A three-state model of the V–H spin correlation in quintet VH, bounded by hand

VH has a bond of 1.69 Å, with z pointing from V to H. Take the Coulomb Hamiltonian Ĥ of 6 electrons (18 more are frozen) in 7 orbitals: 6σ² 1δ¹ 7σ¹ 3π² of Hartree–Fock (ROHF) in def2-TZVP, and the 2 virtual combinations closest to the MINAO space. A is the V–H spin correlation, the scalar product of the valence spins on the two atoms. Atomic orbitals are the valence MINAO functions, projected on the active orbitals and Löwdin-orthogonalized.

Keep only the ROHF determinant Φ and the normalized parts 6σ → 8σ of ĤΦ and 6σ → 7σ of AΦ. In that order, rounding defines a finite model. With rows separated by semicolons, the energy above Φ's, in 0.01 Eh, is
H = [0, 1, 0; 1, 33, −1; 0, −1, 22],
and A = −0.0611 + 0.01B, with
B = [0, 49, 27; 49, 3, −13; 27, −13, 61].
Enclose ⟨B⟩ in the lowest eigenvector ψ of H, whose eigenvalue is E₀. Bounds are rounded outwards.

The bounds on s² and 2sΔ, and the second proof's energy U, are rounded up before they are used. Widths and the percentage come from the printed numbers.

Without its first row and column, H has Gershgorin discs that start at 33 − 1 = 32 and 22 − 1 = 21. By interlacing, its second eigenvalue is at least β = 21. The discs of B give −76 ≤ B ≤ 101. A trial vector with mean energy U and variance σ² is within an angle of ψ whose sine s obeys s² ≤ σ²/(σ² + (β − U)²). If B has mean b and variance Δ² in it, splitting ψ along and across it gives b − 2sΔ − s²(b + 76) ≤ ⟨B⟩ ≤ b + 2sΔ + s²(101 − b).

Φ itself has U = b = 0, σ² = 1² = 1 and Δ² = 49² + 27² = 3130. So s² ≤ 1/(1 + 21²) ≈ 0.00227, 2sΔ ≤ 5.34, and ⟨B⟩ lies in [−6, 6].

First-order perturbation theory gives (1, −1/33, 0/22), and 20 times that rounds to v = (20, −1, 0). Then v·v = 401, Hv = (−1, −13, 1) and Bv = (−49, 977, 553), so U = −7/401 ≈ −0.017456, σ² = 171/401 − U² ≈ 0.42613, b = −1957/401 ≈ −4.880 and Δ² = 1262739/401 − b² ≈ 3125. So s² ≤ 0.42613/(0.42613 + 21.017²) ≈ 0.000964, 2sΔ ≤ 3.48, and ⟨B⟩ lies in [−8.5, −1.2].

Correcting each entry but the first by its residual over H_ii − U gives (20, −1 + 13/33, −1/22), and 5 times that rounds to v = (100, −3, 0). Then v·v = 10009, Hv = (−3, 1, 3) and Bv = (−147, 4891, 2739), so U = −303/10009 ≈ −0.030272755, σ² = 19/10009 − U² ≈ 0.00098185, b = −29373/10009 ≈ −2.935 and Δ² = 31445611/10009 − b² ≈ 3133. So s² ≤ 0.00098185/(0.00098185 + 21.03²) ≈ 2.23×10⁻⁶, 2sΔ ≤ 0.168, and ⟨B⟩ lies in [−3.11, −2.76].

Correcting each entry but the first by its residual over H_ii − U gives (100, −3 − 0.9/33, −3/22), and 5 times that rounds to v = (500, −15, −1). Then v·v = 250226, Hv = (−15, 6, −7) and Bv = (−762, 24468, 13634), so U = −7583/250226 ≈ −0.030304605, σ² = 310/250226 − U² ≈ 0.00032051, b = −761654/250226 ≈ −3.044 and Δ² = 785149624/250226 − b² ≈ 3128. So s² ≤ 0.00032051/(0.00032051 + 21.03²) ≈ 7.25×10⁻⁷, 2sΔ ≤ 0.0953, and ⟨B⟩ lies in [−3.14, −2.94].

A second proof needs no gap. If H + λB − L is positive, its mean in ψ gives λ⟨B⟩ ≥ L − E₀ ≥ L − U, with U = −0.0303 from the last v. Each L is just under the lowest eigenvalue of H + λB, found numerically, at the best of 12 round λ of each sign. For λ = 0.001 and L = −0.03348 that matrix is [0.03348, 1.049, 0.027; 1.049, 33.03648, −1.013; 0.027, −1.013, 22.09448]. Eliminating from the last row up, exactly but shown rounded, leaves [0.033447, 1.050238; 1.050238, 32.990035], and finally 0.033447 − 1.050238²/32.990035 ≈ 1×10⁻⁵. All pivots are positive, so ⟨B⟩ ≥ (−0.03348 + 0.0303)/0.001 = −3.18.

For λ = −0.001 and L = −0.02739 that matrix is [0.02739, 0.951, −0.027; 0.951, 33.02439, −0.987; −0.027, −0.987, 21.96639]. Eliminating from the last row up, exactly but shown rounded, leaves [0.027357, 0.949787; 0.949787, 32.980042], and finally 0.027357 − 0.949787²/32.980042 ≈ 4×10⁻⁶. All pivots are positive, so ⟨B⟩ ≤ (−0.02739 + 0.0303)/(−0.001) = −2.91.

The overlap of the first proof's intervals is 1.6 times narrower than the second's interval. Together they put ⟨B⟩ in [−3.11, −2.94], and this model's ⟨A⟩ in [−0.0922, −0.0905]. Diagonalization (uncertified) gives E₀ = −0.03032, a second eigenvalue of 21.9 against β = 21, and ⟨B⟩ = −3.041, of whose size the width is 5.6%. With all ⁵A₂ states of these orbitals, ⟨A⟩ would be −0.161; the bounds cover neither the truncation nor the rounding.